Four-photon Rabi model with a Kerr term: can a converged truncation be trusted?

A doublet (σz = ±1, σ₊ = σ₋† = |↑⟩⟨↓|) couples to an untruncated oscillator a. In units of a's quantum,
H = a†a + 2.5σz + 0.03a†²a² + 0.01(a⁴ + a†⁴)(σ₊ + σ₋).
Among the states that H connects to |2,↓⟩ (two quanta), the lowest level seems to settle when a few are kept. Is that plateau the sector's ground energy?

Bounds are rounded outwards (lower ones down, upper ones up). Gaps and percentages come from the printed numbers, and the percentage for the plateau is rounded up.

a⁴σ₊ annihilates |2,↓⟩, and a†⁴σ₊ and a†⁴σ₋ alternately generate |2,↓⟩, |6,↑⟩, |10,↓⟩, |14,↑⟩, |18,↓⟩, …. In this chain d(n) = ⟨n|H|n⟩ and β(n) = ⟨n−1|H|n⟩², counting sites from 0.
|8j+2,↓⟩: d(2j) = (8j+2) − 2.5 + 0.03(8j+2)(8j+1) = 1.92j² + 8.72j − 0.44, β(2j) = 0.0001(8j+2)(8j+1)(8j)(8j−1).
|8j+6,↑⟩: d(2j+1) = (8j+6) + 2.5 + 0.03(8j+6)(8j+5) = 1.92j² + 10.64j + 9.4, β(2j+1) = 0.0001(8j+6)(8j+5)(8j+4)(8j+3).
Thus d = −0.44, 9.4, 10.2, 21.96, 24.68, 38.36, 43, 58.6, … and β = 0, 0.036, 0.504, 2.4024, 7.344, 17.556, 35.88, 65.772, ….

Cut after sites 1, 2, 3, 4, 6 and 8, the chain gives the upper bounds −0.44365717, −0.44367484, −0.44367502, −0.44367503, −0.44367503 and −0.44367503.

Further along, a flat wave of alternating sign has about this energy:
n | (d(n) + d(n+1))/2 | β(n+1) | β(n+2) | mean d minus both √β
2 | 16.08 | 2.4024 | 7.344 | 11.8
4 | 31.52 | 17.556 | 35.88 | 21.3
10 | 100.88 | 391.644 | 552.72 | 57.6
20 | 293.28 | 5096.532 | 6132.456 | 144
40 | 966.08 | 73218.948 | 80604.888 | 412
100 | 5288.48 | 2677117.716 | 2784593.064 | 1984
200 | 20172.48 | 41889243.396 | 42728577.624 | 7164
400 | 78740.48 | 662763318.756 | 669397122.744 | 27124

For any weight q > 0, a link can lower the energy by at most qψ(n)² + (β/q)ψ(n−1)², by a completed square. So H ≥ diag R, with R(n) = d(n) − q(n) − β(n+1)/q(n+1) and q(0) = 0. The weights q(2j) = 0.025(8j+2)(8j+1) and q(2j+1) = 0.025(8j+6)(8j+5) give, for n ≥ 1,
R(2j) = 1.92j² + 8.72j − 0.44 − 0.025(8j+2)(8j+1) − 0.004(8j+4)(8j+3) = 0.064j² + 7.896j − 0.538,
R(2j+1) = 1.92j² + 10.64j + 9.4 − 0.025(8j+6)(8j+5) − 0.004(8j+8)(8j+7) = 0.064j² + 7.96j + 8.426.
So the lowest energy is E ≥ R(0) = −0.488.

Now keep up to 4 sites exact. Beyond site 3, R(n) ≥ R(4) = 15.51 ≥ x = −0.44369, so there the pivots of H − x, eliminated inwards by p(n) = d(n) − x − β(n+1)/p(n+1), are at least q(n). From q(4) = 7.65, rounding down:
p(3): 22.40369 − 7.344/7.65 → 21.44369
p(2): 10.64369 − 2.4024/21.44369 → 10.53165
p(1): 9.84369 − 0.504/10.53165 → 9.79583
p(0): 0.00369 − 0.036/9.79583 → 0.00001
All are positive, so E ≥ −0.44369. Each row below is a separate certificate, whose pivots keep more digits than the worked ones. With S = d(0) − E ≈ 0.00368:
last site kept | lower (pivots) | upper (chain cut there) | gap/S | time
1 | −0.443743 | −0.443657 | 0.023 | 5 ms
2 | −0.44367578 | −0.44367484 | 2.6e-4 | 4 ms
3 | −0.4436750372 | −0.4436750290 | 2.2e-6 | 4 ms

So the plateau is the lowest level, to within 0.0002% of S. The last trial state peaks on site 0, |2,↓⟩, with ⟨a†a⟩ ≈ 2.00 and ⟨σz⟩ ≈ −0.999 (uncertified). The first bound is short by 1204% of S.